Closed-walk bounds for the Γ-matrix Kitaev model on a partly bond-decorated trellis lattice, K = (3, 1, 2)

Spins 3/2, each with five anticommuting Hermitian matrices Γ that square to 1, sit on the infinite trellis lattice with an extra site on each bond of one kind. Its 2D cell has four sites (A1, A2, B1, B2), and B2(1,0) is B2 shifted by (1,0) cells. Each cell's seven bonds form three symmetry classes:
class 1, K₁ = 3: A1–B2, A1–B2(1,0), A2–B1, A2–B1(1,0) (making chains)
class 2, K₂ = 1: A1–A2, A1–A2(1,0) (original bonds, making chains)
class 3, K₃ = 2: A1–A2(0,1) (original bonds, making dimers)
A site uses a different Γ for each of its bonds in H = Σ K ΓᵢΓⱼ. Bound the ground-state energy per site, e, without assuming a flux sector.

Bounds are rounded outwards (lower ones down, upper ones up), and a tiny safety margin can shift even round values. Gaps come from the printed bounds.

Kitaev's mapping turns H into free Majorana fermions with conserved bond signs uᵢⱼ = −uⱼᵢ = ±1. For the best signs, e = −⟨|ε|⟩/2, averaged over the eigenvalues ε of Mᵢⱼ = iKuᵢⱼ. Row sums show |ε| ≤ 10. The moments μₙ = ⟨εⁿ⟩ count closed walks, and odd loops cancel against their reverses. Let w₁, w₂, w₃, w₄, w₅ be the mean product of iu around these loops, from −1 (π flux) to 1:
w₁: A1–A2–B1(1,0)–A2(1,0), two squares a cell
w₂: A1–A2(0,1)–B1(1,1)–A2(1,1)–A1(1,0)–B2(1,0), one hexagon a cell
w₃: A1–A2–B1(1,0)–A2(1,0)–A1(1,0)–B2(1,0), two hexagons a cell
w₄: A1–A2(0,1)–A1(0,1)–A2(1,1)–A1(1,0)–B2(1,0), two hexagons a cell
w₅: A1–A2(1,0)–A1(1,0)–A2(1,1)–A1(0,1)–A2(0,1), one hexagon a cell
With ΣK² = 24 at A1 and 18 at B1,
  μ₂ = 21
  μ₄ = 729 + 36w₁
  μ₆ = 29442 + 3780w₁ + 972w₂ + 486w₃ + 216w₄ + 12w₅
  μ₈ = 1284861 + 288288w₁ + 114048w₂ + 61560w₃ + 31680w₄ + 2112w₅ + 12888v
where −1 ≤ v ≤ 1 averages the twelve further loops a cell that 8 steps can trace.

Cauchy–Schwarz gives e ≥ −√μ₂/2 ≥ −2.2913. An even polynomial that touches t = |ε| from above at 3 and 7 uses more:
  53361 + 9223t² − 137t⁴ + t⁶ − 42000t = (t − 3)²(t − 7)²(121 + 20t + t²) ≥ 0.
Averaging gives 42000⟨|ε|⟩ ≤ 176613 − 1152w₁ + 972w₂ + 486w₃ + 216w₄ + 12w₅, which is at most 179451, at w₁ = −1, w₂ = 1, w₃ = 1, w₄ = 1 and w₅ = 1. So e ≥ −59817/28000 > −2.1364.

For a trial sector, take u = 1 along each bond as listed, but −1 on A1–B2(1,0) and A2–B1(1,0), repeated in every cell. Then w₁ = −1, w₂ = 1, w₃ = 1, w₄ = −1 and w₅ = 1, and this sector has μ₄ = 693 and μ₆ = 26916. Hölder's inequality gives e ≤ −√(μ₂³/μ₄)/2 ≤ −1.8278, and polynomials under |ε| of degree 8, 12 and 60 give −1.9818, −2.0167 and −2.0507. An uncertified band sum is −2.0531.

Any even polynomial above |ε| on [0, 10] bounds e from below once every loop is given its worst flux. A linear program picks one of each degree, and Sturm's theorem checks it. The last two columns describe the uncertified optimum, and like the gap they use the loop relations.
degree | loop types | e ≥ | with loop relations | relative gap to −2.0507 | touches at t | w₁, w₂, w₃, w₄
2 | 0 | −2.2913 | −2.2913 | 12% | 4.6 | –
4 | 1 | −2.2223 | −2.2223 | 8.4% | 4.2, 10.0 | −1
6 | 5 | −2.1321 | −2.1251 | 3.6% | 2.9, 6.4 | −1, 1, 1, −1
8 | 9 | −2.1226 | −2.1157 | 3.2% | 2.7, 6.2, 10.0 | −1, 1, 1, −1
10 | 42 | −2.1073 | −2.0873 | 1.8% | 2.0, 5.0, 7.1 | −0.78, 1, 1, −0.78
12 | 126 | −2.1052 | −2.0832 | 1.6% | 1.7, 4.7, 6.9, 10.0 | −0.95, 1, 1, −0.95
Loops of types 1 and 2 merge into one of type 4, whose sign is their product. That relation requires −w₁ + w₂ + w₄ ≤ 1. Without the relations, the optimum at degree 6 has w₁ = −1, w₂ = 1 and w₄ = 1, which makes the left side 3.

The best lower bound is the table's entry for degree 12 with loop relations, from a separate polynomial that isn't printed. So −2.0832 ≤ e ≤ −2.0507. The 0.0325 between the bounds is too wide for this energy argument to fix the sign of w₁, w₂ or w₃. Only w₁, w₂ and w₃ were tested in this way.